Lower bounds from spin-reflection positivity for an 11-site piece of the triangular lattice in the attractive Hubbard model

The sites, with one orbital each, lie on a triangular grid:

 1   2       3
   4   5   6   7
     8       9
      10  11

The 16 nearest-neighbour bonds are 1–2, 4–5–6–7, 10–11, 1–4, 2–4, 2–5, 3–6, 3–7, 4–8, 5–8, 6–9, 7–9, 8–10 and 9–11. The Hamiltonian is H = −t Σ hᵢⱼ + U Σ nᵢ↑nᵢ↓, where hᵢⱼ = Σσ (c†ᵢσ cⱼσ + h.c.) hops along a bond. Here t = −1 and U = −6, so energies are in units of |t|.

E(N) is the lowest energy of this finite lattice model with N electrons. We certify E(10) and its even neighbours.

Bounds are rounded outwards (lower ones down, upper ones up), unless marked ≈. Differences and percentages come from the printed numbers, and errors marked < are rounded up.

Every multiplet of 10 electrons has a state with five of each spin. Its amplitudes form a 462×462 matrix W, indexed by the up and down occupations a and b. H acts as L(W) = TW + WT + D∘W, where T is the one-body operator for five spinless fermions, ∘ multiplies entries and D(a, b) = −6a·b. So D is minus a Gram matrix.

Replacing a Hermitian W by |W| can't raise that term and changes no other, so some lowest state has W₀ ⪰ 0 (Lieb). If W ≻ 0 and L(W) ⪰ eW, then E(10) tr(W₀W) = tr(W₀L(W)) ≥ e tr(W₀W). This matrix form of Barta's bound needs only 462×462 factorizations for 213,444 amplitudes. The one-electron levels are −2.227, −1.720, −1.605, −1 (twice), −0.453, 0.083, 0.740, 1.446, 2.553 and 3.185. W = 1 has L(W) = 2T − 30, so the lowest five give e ≈ 2×(−7.552) − 30 = −45.104. The best determinant found gives −34.20386 and a converged Lanczos vector −35.73881. Errors below are measured from the latter, as shares of the correlation energy between the two, 1.53495.

The matrix exp(−βT) is a number-projected BCS state, and multiplying its entries by exp(−gD), a Gutzwiller factor, keeps it positive. With tr W² = 1 and δ = 10⁻⁷ added to the diagonal, the largest e and the Rayleigh quotient bracket E(10) (a dash is below −100):

β | g = 0 | g = 0.05 | g = 0.1 | g = 0.2 | g = 0.3
0.15 | [−39.8, −33.8] | [−40.9, −33.1] | [−41.9, −32.4] | [−43.2, −31.4] | [−44.0, −30.8]
0.3 | [−40.7, −35.05] | [−38.1, −34.7] | [−39.4, −34.0] | [−41.6, −32.6] | [−43.0, −31.5]
0.4 | [−59, −34.99] | [−36.9, −35.16] | [−38.2, −34.7] | [−40.7, −33.2] | [−42.4, −31.9]
0.7 | [–, −33.6] | [−53, −35.07] | [−37.1, −35.45] | [−38.8, −34.3] | [−41.1, −32.8]
1.5 | [–, −31.0] | [−80, −33.5] | [−47, −34.98] | [−39.5, −35.09] | [−40.0, −33.6]
3 | [–, −29.6] | [−94, −32.3] | [−58, −34.1] | [−48, −34.90] | [−48, −33.7]

The best lower bound here, at β = 0.4 and g = 0.05, errs by 76%, and the best upper bound, at β = 0.7 and g = 0.1, by 19%. Lanczos vectors grown from W = 1 needn't be positive, so δ is tuned for their lower bounds.

steps | least eigenvalue of W | δ | E(10) ≥ | error | E(10) ≤ | error
4 | −0.01 | 0.03 | −37.91 | 141% | −35.095 | 42%
8 | −0.007 | 0.03 | −37.66 | 125% | −35.593 | 9.5%
12 | −0.004 | 0.03 | −39.19 | 225% | −35.701 | 2.5%
16 | −0.001 | 0.01 | −39.45 | 242% | −35.7297 | 0.59%
24 | 4×10⁻⁵ | 0.001 | −36.85 | 72% | −35.73842 | 0.025%
32 | 9×10⁻⁵ | 10⁻⁴ | −35.94 | 13% | −35.73879 | 0.0013%
48 | 6×10⁻⁵ | 10⁻⁵ | −35.765 | 1.7% | −35.73881 | <0.0007%

After 132 Lanczos steps, W's eigenvalues begin 0.518, 0.302, 0.249, 0.217 and 0.213. With δ = 10⁻⁹ it proves −35.73882 ≤ E(10) ≤ −35.73881, in 2.0 s. Other sectors go the same way.

N | size of W | free electrons | E(N) ≥ | E(N) ≤ | E(N) − E(N − 2)
4 | 55 | −7.894 | −14.9260 | −14.9259 | –
6 | 165 | −11.104 | −22.0913 | −22.0911 | [−7.1654, −7.1651]
8 | 330 | −13.104 | −29.0064 | −29.0063 | [−6.9153, −6.9150]
10 | 462 | −15.104 | −35.7389 | −35.7388 | [−6.7326, −6.7324]
12 | 462 | −16.010 | −42.1616 | −42.1615 | [−6.4228, −6.4226]
14 | 330 | −15.844 | −48.1505 | −48.1504 | [−5.9890, −5.9888]

So at N = 10 the next pair costs 0.3096 to 0.3100 more than the last, against 1.094 for free electrons.